18 particles with the Gaussian core exp(−4r²) in a periodic 3D cell

18 identical classical particles lie in a periodic cell of volume 18, which is the primitive cell of an fcc lattice. They and their images interact by v(r) = exp(−4r²). Enclose e₀, the least value of the energy per particle e.

Bounds, including those on the frustration, are rounded outwards (lower ones down, upper ones up). Gaps come from the printed bounds.

The edges are 2.942, 2.942, 2.942, and the wave exp(2πik·x) with indices (n₁ n₂ n₃) has k² = q/17.307, where q = 3n₁² + 3n₂² + 3n₃² − 2n₁n₂ − 2n₁n₃ − 2n₂n₃. Take Ewald's split v = s + w with s = v and w = 0, as this Gaussian is narrow, and let a hat denote the Fourier transform. Then e = b + ½ Σ s(r) + ½ Σ m ŵ(k). The first sum is over a particle's partners and images, averaged over particles, and the second over k ≠ 0, with m = |Σ exp(2πik·x)|²/324. The constant is b = [ŵ(0) − w(0)]/2 = 0. Both sums are nonnegative, so e₀ ≥ 0.

A Bravais lattice fits if its reciprocal basis has integer indices with determinant ±18. The best found are:
basis | q | first three r (partners) | ½ Σ s | e, at most
(1 −1 −2) (2 −1 1) (3 2 1) | 20, 20, 20 | 1.059 (6), 1.201 (2), 1.266 (6) | 0.0418532 | 0.041854
(2 2 0) (2 −1 0) (1 0 3) | 16, 19, 24 | 0.981 (2), 1.034 (2), 1.144 (2) | 0.04874 | 0.04874
(2 −1 0) (2 3 2) (1 1 3) | 19, 19, 19 | 0.967 (2), 1.084 (2), 1.096 (2) | 0.04934 | 0.0494
(2 0 2) (2 3 2) (1 −1 −2) | 16, 19, 20 | 0.981 (2), 1.034 (2), 1.072 (2) | 0.05123 | 0.0513
None of 304 numerical descents beats the first.

Following Delsarte and Yudin, move a function g(x) = Σ g_k cos(2πk·x)/18 from the first sum to the second. Both stay nonnegative if g lies below s summed over images and g_k ≥ −ŵ(k), and the bound rises by [g₀ − g(0)]/2. Linear programs find g, and Taylor bounds on boxes prove the inequality. Gaps are relative to the 0.0419 between b and the upper bound. The relaxed (dual) optimum can give an unused wave an impossible m ≤ −0.002, and the first with k² < 5.5 is named.
q up to | waves | lower bound | gap | violated | seconds
4 | 14 | 0.0159 | 62% | m(2 1 1) = −0.23 | 0.1
12 | 58 | 0.03556 | 15% | m(2 2 0) = −0.31 | 0.3
20 | 112 | 0.03727 | 11% | m(4 3 2) = −0.023 | 0.4
40 | 282 | 0.03823 | 8.6% | m(4 4 3) = −0.036 | 0.8
59 | 530 | 0.03905 | 6.7% | m(5 5 5) = −0.041 | 2.4
84 | 868 | 0.039058 | 6.7% | m(6 5 5) = −0.029 | 4.4
So 0.039058 ≤ e₀ ≤ 0.041854.

Some waves of the best certificate, with m averaged over those related by symmetry (uncertified; 0 means zero within the solvers' tolerance):
indices | number | q | k | g_k | m, relaxed | m, trial
(1 1 1) | 8 | 3 | 0.416 | 0.149 | 0 | 0
(1 1 0) | 6 | 4 | 0.481 | 0.120 | 0 | 0
(2 1 1) | 12 | 8 | 0.680 | 0.0474 | 0 | 0
(2 2 1) | 24 | 11 | 0.797 | 0.0207 | 0 | 0
(2 2 2) | 8 | 12 | 0.833 | 0.0147 | 0 | 0
(2 2 0) | 6 | 16 | 0.961 | 0.0022 | 0 | 0
(3 2 2) | 24 | 19 | 1.048 | 0 | 0.039 | 0
(3 2 1) | 24 | 20 | 1.075 | 0 | 0.19 | 0.25
(3 3 2) | 24 | 24 | 1.178 | 0 | 0.15 | 0.25
(3 3 1) | 24 | 27 | 1.249 | 0 | 0.10 | 0
(3 3 3) | 8 | 27 | 1.249 | 0 | 0.16 | 0
(4 4 2) | 24 | 44 | 1.594 | 6.5×10⁻⁵ | 0 | 0.25
Over all waves, and from unrounded values, the trial's ½ Σ (ŵ + g_k) m is 7% of the gap, with 7% from (4 4 2), and its pairs' s − g is the rest.

The infinite fcc crystal has e = 0.038984. This cell provably frustrates it, by between 7.4×10⁻⁵ and 0.0029 per particle.